Testing a trial state with one node for a linear-plus-quadratic potential in three dimensions

A particle in three dimensions has H = −∇² + V with V = r² + r (ħ²/2m = 1). E₀ < E₁ < … are its levels with angular momentum ℓ = 2. Writing ψ = r²Yf(r), with Y a spherical harmonic, makes f a radial function in 7 dimensions, with ∇²f = f″ + 6f′/r and weight r⁶. The state f = (r − 5/3)φ with φ = r³ e^(−4r) has as many nodes as the eigenfunction of E₁, and mean energy C. Prove or refute the claim E₁ ≤ C.

Bounds are rounded outwards (lower ones down, upper ones up), and C is rounded towards E₁. Gaps and percentages come from the rounded numbers as printed.

The variational principle covers the trial state only if it is orthogonal to the exact lowest state. Here f′/φ = −4r + 32/3 − 5/r. Averaging over the normalized φ², ⟨rⁿ⁺¹⟩/⟨rⁿ⟩ = (n + 13)/8, so ⟨1/r²⟩ = 16/33, ⟨1/r⟩ = 2/3, ⟨r⟩ = 13/8, ⟨r²⟩ = 91/32, ⟨r³⟩ = 1365/256 and ⟨r⁴⟩ = 1365/128. Then
  norm = ⟨r² − 10r/3 + 25/9⟩ = 91/32 − 65/12 + 25/9 = 59/288
  kinetic = ⟨16r² − 256r/3 + 1384/9 − 320/(3r) + 25/r²⟩ = 91/2 − 416/3 + 1384/9 − 640/9 + 400/33 = 107/66
  potential = ⟨r⁴ − 7r³/3 − 5r²/9 + 25r/9⟩ = 1365/128 − 3185/256 − 455/288 + 325/72 = 2665/2304
so C = (107/66 + 2665/2304)/(59/288) = 70403/5192 > 13.55.

Let ξ = P exp(−∫W dr) have one node. States that vanish at ξ's node form a subspace of codimension one, on which Barta's argument works on each side, so E₁ ≥ inf U with U = Hξ/ξ = V + div W − W² + (2WP′ − ∇²P)/P and div W = W′ + 6W/r. W is chosen to cancel the pole, and primes mean d/dr. Take P = r − 7/4 and W = 48r/49. Then
  2WP′ − ∇²P = 96r/49 − 6/r = (96/49 + 24/(7r))(r − 7/4)
  V + div W − W² = 97r²/2401 + r + 48/7
  U = 97r²/2401 + r + 432/49 + 24/(7r)
  r(U − 9887/784) = 97r³/2401 + r² − 425r/112 + 24/7 = (r − 7/4)²(97r/2401 + 384/343) + 15r²/686 ≥ 0
so E₁ ≥ 9887/784 > 12.61.

A second Ritz value is always an upper bound. Take φ = r^(7/2) e^(−4r) and the orthogonal χ = (r − 7/4)φ. Matrix elements are taken as (g, Hh) = ∫(g′h′ + Vgh). Averaging over the normalized φ², ⟨rⁿ⁺¹⟩/⟨rⁿ⟩ = (n + 14)/8, so ⟨1/r²⟩ = 16/39, ⟨1/r⟩ = 8/13, ⟨r⟩ = 7/4, ⟨r²⟩ = 105/32, ⟨r³⟩ = 105/16 and ⟨r⁴⟩ = 1785/128. Then
  (φ, Hφ) = ⟨r² + r + 16 − 28/r + 49/(4r²)⟩ = 105/32 + 7/4 + 16 − 224/13 + 196/39 = 11015/1248
  (φ, Hχ) = ⟨r³ − 3r²/4 + 57r/4 − 60 + 259/(4r) − 343/(16r²)⟩ = 105/16 − 315/128 + 399/16 − 60 + 518/13 − 343/39 = 451/4992
  (χ, Hχ) = ⟨r⁴ − 5r³/2 + 249r²/16 − 1423r/16 + 725/4 − 1127/(8r) + 2401/(64r²)⟩ = 1785/128 − 525/32 + 26145/512 − 9961/64 + 725/4 − 1127/13 + 2401/156 = 58139/19968
  ‖χ‖² = ⟨r² − 7r/2 + 49/16⟩ = 105/32 − 49/8 + 49/16 = 7/32
The Ritz values solve (E − 11015/1248)(E − 58139/4368) = 203401/5451264, so E₀ ≤ 64461/5824 − √((39173/17472)² + 203401/5451264) < 8.82 and E₁ ≤ 64461/5824 + √((39173/17472)² + 203401/5451264) < 13.32. That is less than C, so the claim is true here.

So 12.61 ≤ E₁ ≤ 13.32, a gap of 16% of the spacing E₁ − E₀ (4.39). Numerically (uncertified) E₁ ≈ 13.140. On the same scale the lower bound misses it by 12%, and the upper by 4.1%.